Casimir bounds for a Heisenberg magnet on the complete bipartite graph of 2 + 4 sites

Site i has spin sᵢ and spin vector Sᵢ (ħ = 1). Enclose the lowest eigenvalue E₀ of
  (a) H = S₁·S₃ + S₁·S₄ + S₁·S₅ + S₁·S₆ + S₂·S₃ + S₂·S₄ + S₂·S₅ + S₂·S₆, with all spins 3/2
  (b) H = S₁·S₃ + S₁·S₄ + S₁·S₅ + S₁·S₆ + S₂·S₃ + S₂·S₄ + S₂·S₅ + S₂·S₆, with all spins 1/2
  (c) H = S₁·S₃ + S₁·S₄ + S₁·S₅ + S₁·S₆ + S₂·S₃ + S₂·S₄ + S₂·S₅ + S₂·S₆, with spin 1/2 on sites 1 and 2; 5/2 on sites 3, 4, 5 and 6
  (d) H = S₁·S₃ + S₁·S₄ + S₁·S₅ + S₁·S₆ + S₂·S₃ + S₂·S₄ + S₂·S₅ + S₂·S₆, with spin 1 on sites 1 and 2; 1/2 on sites 3, 4, 5 and 6

(a) Giving each term its own lowest eigenvalue, E₀ ≥ −30. Larger blocks can do better, and the addition of angular momenta solves some of them.

If the spins of two groups of sites add up to p ≥ q, the scalar product of their spin vectors is at least −q(p + 1). Allowing stars (a site with some of its neighbours), write H as the sum of the left sides in
  S₁·(S₃ + S₄ + S₅ + S₆) ≥ −(3/2)·7 = −21/2
  S₂·(S₃ + S₄ + S₅ + S₆) ≥ −21/2
So E₀ ≥ −21.

For an upper bound, take the state with
  S₃ + S₄ + S₅ + S₆ (spin 6) and S₁ + S₂ (spin 3) coupled to spin 3 up, with scalar product −21 and ⟨S₁ᶻ⟩ = ⟨S₂ᶻ⟩ = −9/8, ⟨S₃ᶻ⟩ = ⟨S₄ᶻ⟩ = ⟨S₅ᶻ⟩ = ⟨S₆ᶻ⟩ = 21/16
In a group of sites at its largest spin p, Sᵢ acts as sᵢ/p times the group's spin, and an inner bond gives sᵢsⱼ. The moments follow from a rule: if spins p and q are coupled to total spin S with Sᶻ = S, the first has the mean z component [S(S+1) + p(p+1) − q(q+1)]/(2S + 2). This gives ⟨H⟩ = −21/8 − 21/8 − 21/8 − 21/8 − 21/8 − 21/8 − 21/8 − 21/8 = −21. The bounds meet, so E₀ = −21.

(b) Term by term, E₀ ≥ −6.

Allowing stars, write H as the sum of the left sides in
  S₁·(S₃ + S₄ + S₅ + S₆) ≥ −(1/2)·3 = −3/2
  S₂·(S₃ + S₄ + S₅ + S₆) ≥ −3/2
So E₀ ≥ −3.

For an upper bound, take the state with
  S₃ + S₄ + S₅ + S₆ (spin 2) and S₁ + S₂ (spin 1) coupled to spin 1 up, with scalar product −3 and ⟨S₁ᶻ⟩ = ⟨S₂ᶻ⟩ = −1/4, ⟨S₃ᶻ⟩ = ⟨S₄ᶻ⟩ = ⟨S₅ᶻ⟩ = ⟨S₆ᶻ⟩ = 3/8
This gives ⟨H⟩ = −3/8 − 3/8 − 3/8 − 3/8 − 3/8 − 3/8 − 3/8 − 3/8 = −3. The bounds meet, so E₀ = −3.

(c) Term by term, E₀ ≥ −14.

Allowing stars, write H as the sum of the left sides in
  S₁·(S₃ + S₄ + S₅ + S₆) ≥ −(1/2)·11 = −11/2
  S₂·(S₃ + S₄ + S₅ + S₆) ≥ −11/2
So E₀ ≥ −11.

For an upper bound, take the state with
  S₃ + S₄ + S₅ + S₆ (spin 10) and S₁ + S₂ (spin 1) coupled to spin 9 up, with scalar product −11 and ⟨S₁ᶻ⟩ = ⟨S₂ᶻ⟩ = −9/20, ⟨S₃ᶻ⟩ = ⟨S₄ᶻ⟩ = ⟨S₅ᶻ⟩ = ⟨S₆ᶻ⟩ = 99/40
This gives ⟨H⟩ = −11/8 − 11/8 − 11/8 − 11/8 − 11/8 − 11/8 − 11/8 − 11/8 = −11. The bounds meet, so E₀ = −11.

(d) Term by term, E₀ ≥ −8.

Allowing stars, write H as the sum of the left sides in
  S₁·(S₃ + S₄ + S₅ + S₆) ≥ −1·3 = −3
  S₂·(S₃ + S₄ + S₅ + S₆) ≥ −3
So E₀ ≥ −6.

For an upper bound, take the state with
  S₃ + S₄ + S₅ + S₆ (spin 2) and S₁ + S₂ (spin 2) coupled to spin 0, with scalar product −6
This gives ⟨H⟩ = −3/4 − 3/4 − 3/4 − 3/4 − 3/4 − 3/4 − 3/4 − 3/4 = −6. The bounds meet, so E₀ = −6.